Two-electron density-matrix bounds for triplet tetramethyleneethane (C₆H₈), (8e, 8o)

The model geometry, chosen for the triplet, is D2, with these bond lengths in Å: C1–C2, C2–C3, C4–C5, C4–C6 1.38; C2–C4 1.49; C1–H1, C3–H3, C5–H6, C6–H8 1.07; C1–H2, C3–H4, C5–H5, C6–H7 1.08. Angles: C1–C2–C4 119°, H1–C1–C2 121°, H2–C1–C2 121°. Dihedrals: C1–C2–C4–C5 129°, H1–C1–C2–C4 −1°, H2–C1–C2–C4 −179°, C3–C2–C4–C5 −51°. H is the Coulomb Hamiltonian of 8 electrons in the 8 natural orbitals of a ³B₁ CASSCF/6-31G solution, with 18 inner orbitals (5 a, 5 b₁, 4 b₂, 4 b₃) kept full. This finite model is defined by its integrals in double precision, and its lower bounds say nothing about the continuum.

Orbitals (D2 labels; main atomic weights):
1 (a): σ(C2–C4); C2/C4 2p 74%, C2/C4 2s 22%
2 (b₃): π(C–C); C2/C4 2p 56%, C1/C3/C5/C6 2p 43%
3 (b₂): π(C–C); C1/C3/C5/C6 2p 59%, C2/C4 2p 40%
4 (a), 5 (b₁): nonbonding; C1/C3/C5/C6 2p 99%
6 (b₃): π*(C–C); C1/C3/C5/C6 2p 57%, C2/C4 2p 43%
7 (b₂): π*(C–C); C2/C4 2p 58%, C1/C3/C5/C6 2p 41%
8 (b₁): σ*(C2–C4); C2/C4 2p 60%, C2/C4 2s 37%

The determinant Φ with occupations |22211000⟩ and unpaired spins up lies at −231.6474 hartree. E is H's lowest triplet eigenvalue, in millihartree (mEh) from there, and −E will be called the correlation energy. How closely does each positivity condition bound E, and what does it forbid?

Energy bounds are rounded outwards (lower ones down, upper ones up). The gaps and percentages that follow come from the printed numbers, and are rounded down where marked ≥.

⟨H⟩ is linear in the one- and two-electron density matrices (the moments), so its minimum under conditions that every state obeys is a lower bound, here certified in interval arithmetic. The minimizing moments are called the optimum. With annihilators a, occupations n = a†a and their total N, ⟨B†B⟩ ≥ 0 for any linear combination B of monomials aa (D), a†a† (Q) or a†a (G). For aaa (T1) or a†aa (T2), the three-electron terms cancel in ⟨B†B + BB†⟩ ≥ 0. With S_z = S = 1, the sum rules are ⟨X(N↑ − 5)⟩ = ⟨X(N↓ − 3)⟩ = ⟨XS₊⟩ = 0 for X = 1 or a†a. They fix 10 ↑↑, 15 ↑↓ and 3 ↓↓ electron pairs, and 3, 15 and 10 hole pairs. The 804 distinct moments fill blocks of these sizes.
operators | A | B₁ | B₂ | B₃
D, Q, ΔS_z = 0 | 16 | 16 | 16 | 16
D, Q, ΔS_z = ±1 | 4 | 8 | 8 | 8
G, ΔS_z = 0 | 32 | 32 | 32 | 32
G, ΔS_z = ±1 | 16 | 16 | 16 | 16
T1, ΔS_z = ±1/2 | 56 | 56 | 56 | 56
T1, ΔS_z = ±3/2 | 14 | 14 | 14 | 14
T2, ΔS_z = ±1/2 | 184 | 184 | 184 | 184
T2, ΔS_z = ±3/2 | 56 | 56 | 56 | 56

H couples Φ by V = 93 mEh to a function with occupations |21211100⟩ that lies Δ = 473 above it, so those two alone reach about Δ/2 − √(V² + Δ²/4) = −18. Full CI (592 ³B₁ functions) gives a state Ψ with the leading weights |22211000⟩ 0.837, |21211100⟩ 0.033, |22111010⟩ 0.029, |21111110⟩ 0.021, |22120100⟩ 0.018, |22102100⟩ 0.016 and occupations 1.981, 1.910, 1.886, 1.002, 0.998, 0.120, 0.085, 0.019. Ψ proves E ≤ −107.7300 and is numerically exact, so a lower bound's gap to that is its own slack. Among cheaper upper bounds, CISD (89 functions) gives −100.5, CISDT (293 functions) gives −104.2 and CISDTQ (503 functions) gives −107.624, with excitations counted by orbital occupations.

In the ladder, Pauli caps each spin orbital at one electron. An eigenvalue is the least value of a condition's mean square over B with coefficients of norm 1, and the last column has those below −10⁻⁵ of the next two conditions, at each optimum.
conditions | E ≥ | gap | gap over −E | seconds | eigenvalues
D | −2414 | 2306.27 | 2141% | 0.2 | Q −2.5, G −9.1
D+Pauli | −2122 | 2014.27 | 1870% | 0.2 | Q −1.0, G −4.3
DQ | −589 | 481.27 | 447% | 0.3 | G −1.9, T1 −0.43
DG | −117.42 | 9.69 | 9.0% | 0.3 | Q −0.023, T1 −0.021
DQG | −114.96 | 7.23 | 6.7% | 0.4 | T1 −0.0061, T2 −0.0097
DQG+T1 | −109.682 | 1.952 | 1.8% | 0.8 | T2 −0.0036
DQG+T2 | −107.9124 | 0.1824 | 0.17% | 5.6 | T1 −0.00003
DQG+T1+T2 | −107.9085 | 0.1785 | 0.17% | 6.5 | –

D alone lets orbital 1 [σ(C2–C4)] hold 3.52 electrons, and Pauli closes 13% of the D gap.

The D+Pauli optimum violates Q, for example on orbital 1 [σ(C2–C4)]. For B = a†₁↑a†₁↓, B†B = (1−n₁↑)(1−n₁↓) = 1 − n₁↑ − n₁↓ + n₁↑n₁↓ has the mean 0.007 in Ψ, but −0.993 in that optimum. In all, Q closes 76% of the D+Pauli gap. Imposing this inequality alone gives E ≥ −1921, or 13% of the gain from Q.

The DQ optimum violates G, for example on orbitals 1 [σ(C2–C4)], 4, 5 [nonbonding] and 8 [σ*(C2–C4)]. Take B₁ = a†₄↑a₁↓ and B₂ = a†₅↑a₈↓.
rounded mean of | Ψ | DQ
B₁†B₁ = n₁↓(1−n₄↑) = n₁↓ − n₁↓n₄↑ | 0.040 | 0.008
B₂†B₂ = (1−n₅↑)n₈↓ = n₈↓ − n₅↑n₈↓ | 0.000 | −0.068
B₁†B₂ = a†₁↓a₄↑a†₅↑a₈↓ = a†₁↓a†₅↑a₈↓a₄↑ | −0.001 | 0.507
The last column's −0.068 for B₂ is already impossible, and the cross term makes it worse. For B = B₁ − B₂, ⟨B†B⟩ = 0.008 − 0.068 − 2×0.507 = −1.074, against 0.042 in Ψ. In all, G closes 98% of the DQ gap. Imposing this 2×2 block alone gains next to nothing. All of G on these 4 orbitals gives E ≥ −587, or 0.4% of the gain from G.

The DG optimum violates Q, for example on orbitals 2, 3 [π(C–C)] and 6, 7 [π*(C–C)]. Take B₁ = a†₃↑a†₆↑ and B₂ = a†₂↑a†₇↑.
rounded mean of | Ψ | DG
B₁†B₁ = (1−n₃↑)(1−n₆↑) = 1 − n₃↑ − n₆↑ + n₃↑n₆↑ | 0.0175 | 0.0171
B₂†B₂ = (1−n₂↑)(1−n₇↑) = 1 − n₂↑ − n₇↑ + n₂↑n₇↑ | 0.0217 | 0.0168
B₁†B₂ = a₆↑a₃↑a†₂↑a†₇↑ = a†₂↑a†₇↑a₆↑a₃↑ | 0.0192 | 0.0202
In the last column the cross term's size exceeds the Cauchy–Schwarz limit √(0.0171×0.0168) = 0.0169. For B = B₁ − B₂, ⟨B†B⟩ = 0.0171 + 0.0168 − 2×0.0202 = −0.0065, against 0.0008 in Ψ. In all, Q closes 25% of the DG gap. Imposing this 2×2 block alone gives E ≥ −117.40, or 0.8% of the gain from Q. All of Q on these 4 orbitals gives E ≥ −117.27, or 6.1% of that gain.

The DQG optimum violates T1, for example on orbitals 1 [σ(C2–C4)], 6 [π*(C–C)] and 8 [σ*(C2–C4)]. For B = a₈↑a₆↑a₁↑ (braces are anticommutators), {B†, B} = n₁↑n₆↑n₈↑ + (1−n₁↑)(1−n₆↑)(1−n₈↑) = 1 − n₁↑ − n₆↑ − n₈↑ + n₁↑n₆↑ + n₁↑n₈↑ + n₆↑n₈↑ has the rounded mean 0.000 in Ψ, but −0.004 in that optimum. In all, T1 closes 73% of the DQG gap. Imposing this inequality alone gives E ≥ −114.84, or 2.3% of the gain from T1. All of T1 on these 3 orbitals gives E ≥ −114.57, or 7.4% of that gain.

The DQG optimum violates T2, for example on orbitals 1 [σ(C2–C4)], 3 [π(C–C)] and 8 [σ*(C2–C4)]. For B = a†₃↓a₈↑a₁↑, {B†, B} = n₁↑(1−n₃↓)n₈↑ + (1−n₁↑)n₃↓(1−n₈↑) = n₃↓ − n₁↑n₃↓ + n₁↑n₈↑ − n₃↓n₈↑ has the mean 0.001 in Ψ, but −0.004 in that optimum. In all, T2 closes 97% of the DQG gap. Imposing this inequality alone gives E ≥ −114.90, or 0.9% of the gain from T2. All of T2 on these 3 orbitals gives E ≥ −114.79, or 2.4% of that gain.

The DQG+T1 optimum violates T2, for example on orbitals 1 [σ(C2–C4)], 2, 3 [π(C–C)], 6, 7 [π*(C–C)] and 8 [σ*(C2–C4)]. Take B₁ = a†₆↓a₈↑a₃↑, B₂ = a†₇↓a₈↑a₂↑ and B₃ = a†₈↓a₈↑a₁↑.
rounded mean of | Ψ | DQG+T1
{B₁†, B₁} = n₃↑(1−n₆↓)n₈↑ + (1−n₃↑)n₆↓(1−n₈↑) = n₆↓ − n₃↑n₆↓ + n₃↑n₈↑ − n₆↓n₈↑ | 0.0208 | 0.0215
{B₂†, B₂} = n₂↑(1−n₇↓)n₈↑ + (1−n₂↑)n₇↓(1−n₈↑) | 0.0185 | 0.0196
{B₃†, B₃} = n₁↑n₈↑(1−n₈↓) + (1−n₁↑)(1−n₈↑)n₈↓ | 0.0013 | 0.0017
{B₁†, B₂} = −[n₈↑ + (1−n₈↑)]a†₃↑a†₇↓a₆↓a₂↑ = −a†₃↑a†₇↓a₆↓a₂↑ | −0.0112 | −0.0105
{B₁†, B₃} = −[n₈↑ + (1−n₈↑)]a†₃↑a†₈↓a₆↓a₁↑ = −a†₃↑a†₈↓a₆↓a₁↑ | −0.0043 | −0.0058
{B₂†, B₃} = −[n₈↑ + (1−n₈↑)]a†₂↑a†₈↓a₇↓a₁↑ = −a†₂↑a†₈↓a₇↓a₁↑ | 0.0040 | 0.0055
For B = B₁ − B₂ + 5B₃, the last column gives ⟨B†B + BB†⟩ = 0.0215 + 0.0196 + 25×0.0017 + 2×0.0105 − 10×0.0058 − 10×0.0055 = −0.0084, against 0.0112 in Ψ. In all, T2 closes 91% of the DQG+T1 gap. Imposing this 3×3 block alone gives E ≥ −109.644, or 2.1% of the gain from T2. All of T2 on these 6 orbitals gives E ≥ −109.335, or 20% of that gain.

The optima's moments, here and above, are uncertified. In this selection, n with no arrow counts both spins, and S is an orbital's spin.
rounded mean of | Ψ | DQG+T1+T2 | DQG+T1 | DQG | DQ
n₁ | 1.981 | 1.981 | 1.979 | 1.976 | 1.311
n₂ | 1.910 | 1.910 | 1.911 | 1.912 | 1.118
n₃ | 1.886 | 1.885 | 1.882 | 1.873 | 1.105
n₄ | 1.002 | 1.002 | 1.003 | 1.004 | 1.001
n₅ | 0.998 | 0.998 | 0.998 | 0.997 | 0.999
n₆ | 0.120 | 0.120 | 0.123 | 0.131 | 0.896
n₇ | 0.085 | 0.085 | 0.085 | 0.084 | 0.882
n₈ | 0.019 | 0.019 | 0.020 | 0.023 | 0.689
a†₈↑a†₈↓a₁↓a₁↑ | −0.083 | −0.084 | −0.084 | −0.090 | −0.069
a†₆↑a†₆↓a₃↓a₃↑ | −0.077 | −0.077 | −0.073 | −0.084 | 0.033
a†₆↑a†₆↓a₂↓a₂↑ | −0.075 | −0.075 | −0.077 | −0.070 | −0.066
S₄·S₅ | 0.238 | 0.238 | 0.237 | 0.235 | 0.103
S₂·S₃ | −0.013 | −0.013 | −0.011 | −0.009 | 0.118

So −107.9085 ≤ E ≤ −107.7300. CISD provably holds at least 100.5/114.96 ≥ 87.4% of the correlation energy by DQG, and 100.5/107.9085 ≥ 93.1% by DQG+T1+T2.